Two qubits with ZZ coupling, and two modes with longitudinal and transverse coupling

With Pauli matrices X, Y, Z and untruncated oscillators a and b, in units of a's quantum,
H = 0.5Z₁Z₂ + a†a + 0.5b†b + 0.6(Z₁ + Z₂)(a + a†) + 0.5X₂(b + b†).
Bound the ground energy E from below, by sums of squares and by constraints on the ground state's moments.

Bounds are rounded outwards (lower ones down, upper ones up). Gaps and percentages come from the printed numbers, unless stated otherwise.

H is real and commutes with Z₁, Z₂(−1)^(b†b) and X₁X₂(−1)^(a†a). A Ritz state with up to 16 quanta gives E ≤ −1.1289821, which is S ≈ 0.629 below the uncoupled level at −0.500. Dropping the squares A†A with A = 0.6(Z₁ + Z₂) + a and 0.5A†A with A = X₂ + b leaves −1.22 − 0.22Z₁Z₂, so E ≥ −1.4400, a gap of 0.49 S.

Any other squares A†A may be dropped too, if what remains acts on the qubits alone. Letting A combine a, a†, b, b† and qubit operators of the same symmetry gives −1.3253, closing 37% of that gap. Further terms in A, the best pair first, with the runners-up in brackets:
iY₂b and iY₂b†: −1.1760, 85% closed (in their place, the pair with iY₂a would reach about −1.1760 and that with Z₁X₂b −1.2683).
Z₁X₂b and Z₁X₂b†: −1.1489, 94% closed (in their place, the pair with Z₁Z₂b would reach about −1.1630 and that with Z₁Z₂a −1.1635).
Z₁Z₂a and Z₁Z₂a†: −1.1427, 96% closed (in their place, the pair with iY₂a would reach about −1.1489 and that with Z₁X₂a −1.1489).

Pruned and rounded, such a certificate is H = R + Σ Qᵢⱼvᵢ†vⱼ, with Q positive semidefinite and given by its lower triangle:
v = (Z₁, Z₂, a, a†, iY₂b, iY₂b†, Z₁X₂b, Z₁X₂b†),
Q = [0.422; 0.234, 0.654; 0.62, 0.465, 0.955; −0.02, 0.135, 0, 0.045; −0.063, 0.393, 0.017, 0.117, 0.377; 0.075, 0.104, 0.117, 0.017, 0.03, 0.029; 0.019, 0.074, 0.018, 0.028, 0.016, 0.031, 0.078; −0.016, −0.064, −0.028, −0.018, −0.031, −0.016, −0.03, 0.016].
Expanding reproduces H's terms with oscillators, for example:
Z₁a: 0.62 − 0.02 = 0.6
Z₂a: 0.465 + 0.135 = 0.6
X₂b: 0.019 − 0.016 + 0.393 + 0.104 = 0.5
a†a: 0.955 + 0.045 = 1
b†b: 0.377 + 0.029 + 0.078 + 0.016 = 0.5
iZ₁Y₂b: −0.063 − 0.075 + 0.074 + 0.064 = 0
b²: 0.03 − 0.03 = 0
iY₂ab: −0.117 + 0.117 = 0
iY₂b†a: −0.017 + 0.017 = 0
Z₁X₂ab: −0.028 + 0.028 = 0
What remains is R = −1.166, so E ≥ −1.166. This short version closes 88% of the first gap.

Allowing every A that is linear in the oscillators is the same as minimizing ⟨H⟩ over moments of degree 2 with all ⟨A†A⟩ ≥ 0, and gives −1.1427. An eigenstate also has ⟨[H, O]⟩ = 0, which that optimum violates. For example, with shares from unrounded bounds:
[H, X₂b] = −0.5 − 0.5X₂b + iZ₁Y₂b + 1.2i(Y₂ab + Y₂a†b) has the mean 0.042. Imposed alone, it closes 8.5% of what is left.
[H, Z₂a] = −0.6 − 0.6Z₁Z₂ − Z₂a − i(Y₂ab + Y₂b†a) has the mean 0.045. Imposed alone, it closes 6.2% of what is left.
[H, iZ₁Y₂b] = −0.5Z₁Z₂ + X₂b − 0.5iZ₁Y₂b + 1.2(Z₁X₂ab + Z₁X₂a†b) − Z₁Z₂b² − Z₁Z₂b†b has the mean −0.032. Imposed alone, it closes under 1% of what is left.
A ground state has ⟨O†[H, O]⟩ ≥ 0 as well, since O cannot lower its energy. The cases that limit the fourth moments are
O = a²: ⟨1.2(Z₁a†²a + Z₂a†²a) + 2a†²a²⟩ ≤ 0.
O = ab: ⟨0.5X₂a†b†a + 0.6(Z₁a†b†b + Z₂a†b†b) + 1.5a†b†ab⟩ ≤ 0.
O = b²: ⟨X₂b†²b + b†²b²⟩ ≤ 0.

In the table O runs over the products whose commutator fits the degree, and ⟨Oᵢ†[H, Oⱼ]⟩ is a positive matrix.
constraints | moments | lower bound | gap/S | time
degree 2: squares | 17 | −1.1427 | 0.022 | 20 ms
and [H, O] | 17 | −1.1355 | 0.010 | 20 ms
and O†[H, O] | 17 | −1.1355 | 0.010 | 30 ms
degree 4: squares alone | 75 | −1.1427 | 0.022 | 80 ms
and O†[H, O] for O = a², ab, b² | 75 | −1.1301 | 0.0018 | 50 ms
and [H, O] | 75 | −1.12936 | 6.0e-4 | 60 ms
and O†[H, O] | 75 | −1.1289843 | 3.5e-6 | 0.1 s
Squares of degree 4 alone gain nothing, as their quartic terms cannot cancel. The solver's residuals are bounded with the ground state's ‖aᵏψ‖ ≤ 1.2ᵏ and ‖bᵏψ‖ ≤ 1, which follow from taking those powers for O. Maximizing ⟨H⟩ under the last row's constraints gives E ≤ −1.12804 with no trial state.

With ⟨H⟩ held below the Ritz bound, the sixth row encloses these moments of the equal mixture of ground states:
moment | first row's optimum (uncertified) | proved
⟨Z₁Z₂⟩ | 0.620 | [0.664, 0.671]
⟨Z₁a⟩ | −0.972 | [−1.003, −0.998]
⟨Z₂a⟩ | −0.781 | [−0.812, −0.805]
⟨X₂b⟩ | −0.577 | [−0.523, −0.516]
⟨a²⟩ | 1.052 | [1.082, 1.089]
⟨a†a⟩ | 1.008 | [1.040, 1.048]
⟨b†b⟩ | 0.440 | [0.363, 0.372]